Sums of squares for a spin-½ chain with XZX, XX, XZ and Z terms

Each site n ∈ ℤ has a spin ½, with Pauli matrices Xₙ, Yₙ, Zₙ, and

H = Σₙ [−XₙZₙ₊₁Xₙ₊₂ + 0.5 (XₙXₙ₊₁ + XₙZₙ₊₁) + 2 Zₙ].

Bound the ground-state energy per site, e, by writing H as a constant plus squares.

Bounds are rounded outwards (lower ones down, upper ones up), but values after ≈ are rounded to the nearest. Gaps come from the printed numbers.

Term by term, e ≥ −4. Anticommuting terms do better, with a term shared among its translates where that helps: (−X₁Z₂X₃ + 0.5X₁X₂ + 2Z₁)² = 5.25 and (0.25X₁Z₂ + 0.25X₂Z₃)² = 0.125, so e ≥ −√5.25 − √0.125 ≥ −2.645.

A square A†A has a nonnegative mean, and a Pauli string's lies in [−1, 1]. Write ≃ for equality once summed over translates.
A = 9 + 8Z₂ + X₁Z₂ + 2X₂X₃ + X₂Z₃ − 4X₂Z₃X₄ has A†A = 167 + 16X₁ + 144Z₂ − 8X₄ + 18X₁Z₂ + 36X₂X₃ + 18X₂Z₃ − 72X₂Z₃X₄ ≃ 167 + 8X₁ + 144Z₁ + 36X₁X₂ + 36X₁Z₂ − 72X₁Z₂X₃.
The summand of H is then ≃ (1/72) A†A − 167/72 − (1/9) X₁, so e ≥ −167/72 − 1/9 = −175/72 ≈ −2.4306.

A better choice:
B = 2X₂ − 3Z₂ − 12iX₁Y₂ − 10Y₁Y₂ − 6X₂X₃ has B†B = 293 + 240Z₁ − 24X₃ + 72X₁X₂ + 48X₁Z₂ − 144X₁Z₂X₃ ≃ 293 − 24X₁ + 240Z₁ + 72X₁X₂ + 48X₁Z₂ − 144X₁Z₂X₃.
C = X₂ − iY₂ − iX₁Y₂ − Y₁Y₂ has C†C = 4 + 2X₁ + 2Z₁ + 2Z₂ + 2X₁Z₂ ≃ 4 + 2X₁ + 4Z₁ + 2X₁Z₂.
The summand of H is then ≃ (1/144) B†B + (1/12) C†C − 341/144, so e ≥ −341/144 ≈ −2.3681.

A better choice:
D = 1 + iY₁ − 5X₃ + 4iY₃ + 3X₁Z₂ has D†D = 52 − 10X₃ + 40Z₃ + 6X₁Z₂ − 6Z₁Z₂ + 8Y₁Y₃ − 30X₁Z₂X₃ ≃ 52 − 10X₁ + 40Z₁ + 6X₁Z₂ − 6Z₁Z₂ + 8Y₁Y₃ − 30X₁Z₂X₃.
E = 4 + 7X₁ − 3iY₁ + 5Z₂ + iY₃ + 4X₁Z₂ has E†E = 116 + 96X₁ + 42Z₁ + 96Z₂ + 102X₁Z₂ + 24Z₁Z₂ − 6Y₁Y₃ ≃ 116 + 96X₁ + 138Z₁ + 102X₁Z₂ + 24Z₁Z₂ − 6Y₁Y₃.
F = 1 − X₂ + iY₂ − 7X₃ + 6iY₃ − iY₄ + 4X₁Z₂ + X₂Z₃ has F†F = 106 − 2X₂ + 2Z₂ − 14X₃ + 82Z₃ + 8X₁X₂ + 8X₁Z₂ + 26X₂X₃ + 2X₂Z₃ + 12Y₂Y₃ − 2Z₂Z₃ − 12Y₃Y₄ − 2Y₂Y₄ − 56X₁Z₂X₃ ≃ 106 − 16X₁ + 84Z₁ + 34X₁X₂ + 10X₁Z₂ − 2Z₁Z₂ − 2Y₁Y₃ − 56X₁Z₂X₃.
The summand of H is then ≃ 0.0059 D†D + 0.0031 E†E + 0.0147 F†F − 2.2246 − 0.0034 X₁ + 0.1014 Z₁ + 0.0002 X₁X₂ + 0.0014 X₁Z₂ − 0.0096 Z₁Z₂ + 0.0008 Y₁Y₃ + 0.0002 X₁Z₂X₃, so e ≥ −2.3416, after subtracting the sizes of the leftover strings.

Matrix-product states of bond dimension χ give e ≤ −2.115 (χ = 2), −2.1761 (χ = 4) and −2.1762 (χ = 8 to 32). From its unrounded means, the best has ⟨D†D⟩ = 3.1, ⟨E†E⟩ = 5.9 and ⟨F†F⟩ = 7.74. With their weights these contribute 0.018 + 0.018 + 0.114 = 0.150 to its excess of about 0.165 over −2.3416, and the leftover strings the rest. The best product state found has −2.0248, which puts the correlation energy at about 0.1514. Gaps to −2.1762 below are fractions of that.

A semidefinite program finds the best squares built from all strings, of limited length, in a window of sites, with leftover terms of H bounded by their size:

most factors | most sites spanned | window | strings | e ≥ | gap | time
1 | 1 | 4 | 13 | −3.084 | 600% | 0.02 s
1 | 1 | 12 | 37 | −3.083 | 599% | 0.04 s
2 | 2 | 4 | 40 | −2.262 | 57% | 0.04 s
2 | 2 | 10 | 112 | −2.189 | 8.5% | 0.4 s
2 | 3 | 6 | 100 | −2.193 | 11% | 0.3 s
3 | 3 | 4 | 112 | −2.260 | 55% | 0.2 s
3 | 3 | 6 | 208 | −2.192 | 10% | 3 s
2 | 3 | 10 | 184 | −2.1811 | 3.2% | 3 s

So −2.1811 ≤ e ≤ −2.1762. The lower bound comes from the row (2, 3, 10), by a separate certificate that is not printed. The row (2, 2, 10) falls from −2.189 to −2.215 when the squares may not use Xₙ anywhere, −2.211 without Yₙ, −2.191 without XₙYₙ₊₁, −2.191 without YₙZₙ₊₁, −2.191 without ZₙXₙ₊₁, −2.190 without XₙZₙ₊₁, −2.190 without XₙXₙ₊₁ and −2.190 without YₙXₙ₊₁. Other strings, which it uses no more than these, were not tested.

uncertified mean | best row's optimum | trial state
XₙZₙ₊₁Xₙ₊₂ | 0.260 | 0.237
XₙXₙ₊₁ | −0.101 | −0.098
XₙZₙ₊₁ | −0.096 | −0.097
Zₙ | −0.911 | −0.921
Xₙ | 0.073 | 0.076
ZₙZₙ₊₁ | 0.847 | 0.862
YₙYₙ₊₂ | 0.196 | 0.194